Confinement by zero-point motion across flat valleys

(a) A particle in four dimensions has H = −∇² + V with V = 2x²y² + x²z²/2 + 8x²u² + y²u²/2 + z²u²/2 (ħ²/2m = 1). E₀ is its lowest energy. V vanishes along every axis. Show that the spectrum is discrete all the same, and enclose E₀.
(b) As in (a), with V = 2x²y² + x²z²/2 + 8x²u² + 8y²u² + z²u²/2.

Bounds are rounded outwards (lower ones down, upper ones up), and the constant 1.018 is rounded down. Percentage gaps come from the rounded numbers as printed.

(a) Split each term 2kx²y² of V into equal halves. One borrows a share s of y's kinetic energy, with −s∂²/∂y² + kx²y² ≥ √(sk)|x|, and the other borrows likewise from x. What is left separates, and −μ∂²/∂x² + g|x| ≥ 1.018(μg²)^(1/3) by the first zero of Ai′. That operator has a discrete spectrum, so H has too.

Let x lend 4/25, y lend 4/25, z lend 4/25 and u lend 4/25 to each term that contains it. Then
  x: μ = 1 − 3(4/25) = 13/25, g = √((4/25)·1) + √((4/25)·(1/4)) + √((4/25)·4) = 2/5 + 1/5 + 4/5 = 7/5, μg² = 637/625
  y: μ = 1 − 2(4/25) = 17/25, g = √((4/25)·1) + √((4/25)·(1/4)) = 2/5 + 1/5 = 3/5, μg² = 153/625
  z: μ = 1 − 2(4/25) = 17/25, g = √((4/25)·(1/4)) + √((4/25)·(1/4)) = 1/5 + 1/5 = 2/5, μg² = 68/625
  u: μ = 1 − 3(4/25) = 13/25, g = √((4/25)·4) + √((4/25)·(1/4)) + √((4/25)·(1/4)) = 4/5 + 1/5 + 1/5 = 6/5, μg² = 468/625
so E₀ ≥ 1.018[(637/625)^(1/3) + (153/625)^(1/3) + (68/625)^(1/3) + (468/625)^(1/3)] > 3.07.

Upper bound. Let ψ² be Gaussian with variances (α, β, δ, ε) and mean 0, so that its kinetic energy is 1/(4α) + 1/(4β) + 1/(4δ) + 1/(4ε). Here ⟨V⟩ = 2αβ + αδ/2 + 8αε + βε/2 + δε/2. With α = 1/4, β = 3/4, δ = 1 and ε = 1/4, E₀ ≤ (1 + 1/3 + 1/4 + 1) + (3/8 + 1/8 + 1/2 + 3/32 + 1/8) = 365/96 < 3.81.

So 3.07 ≤ E₀ ≤ 3.81, a gap of 19% of the upper bound.

(b) Let x lend 9/64, y lend 1/4, z lend 1/4 and u lend 9/64 to each term that contains it. Then
  x: μ = 1 − 3(9/64) = 37/64, g = √((1/4)·1) + √((1/4)·(1/4)) + √((9/64)·4) = 1/2 + 1/4 + 3/4 = 3/2, μg² = 333/256
  y: μ = 1 − 2(1/4) = 1/2, g = √((9/64)·1) + √((9/64)·4) = 3/8 + 3/4 = 9/8, μg² = 81/128
  z: μ = 1 − 2(1/4) = 1/2, g = √((9/64)·(1/4)) + √((9/64)·(1/4)) = 3/16 + 3/16 = 3/8, μg² = 9/128
  u: μ = 1 − 3(9/64) = 37/64, g = √((9/64)·4) + √((1/4)·4) + √((1/4)·(1/4)) = 3/4 + 1 + 1/4 = 2, μg² = 37/16
so E₀ ≥ 1.018[(333/256)^(1/3) + (81/128)^(1/3) + (9/128)^(1/3) + (37/16)^(1/3)] > 3.75.

Upper bound. Here ⟨V⟩ = 2αβ + αδ/2 + 8αε + 8βε + δε/2. With α = 1/3, β = 1/3, δ = 1 and ε = 1/6, E₀ ≤ (3/4 + 3/4 + 1/4 + 3/2) + (2/9 + 1/6 + 4/9 + 4/9 + 1/12) = 83/18 < 4.62.

So 3.75 ≤ E₀ ≤ 4.62, a gap of 19% of the upper bound.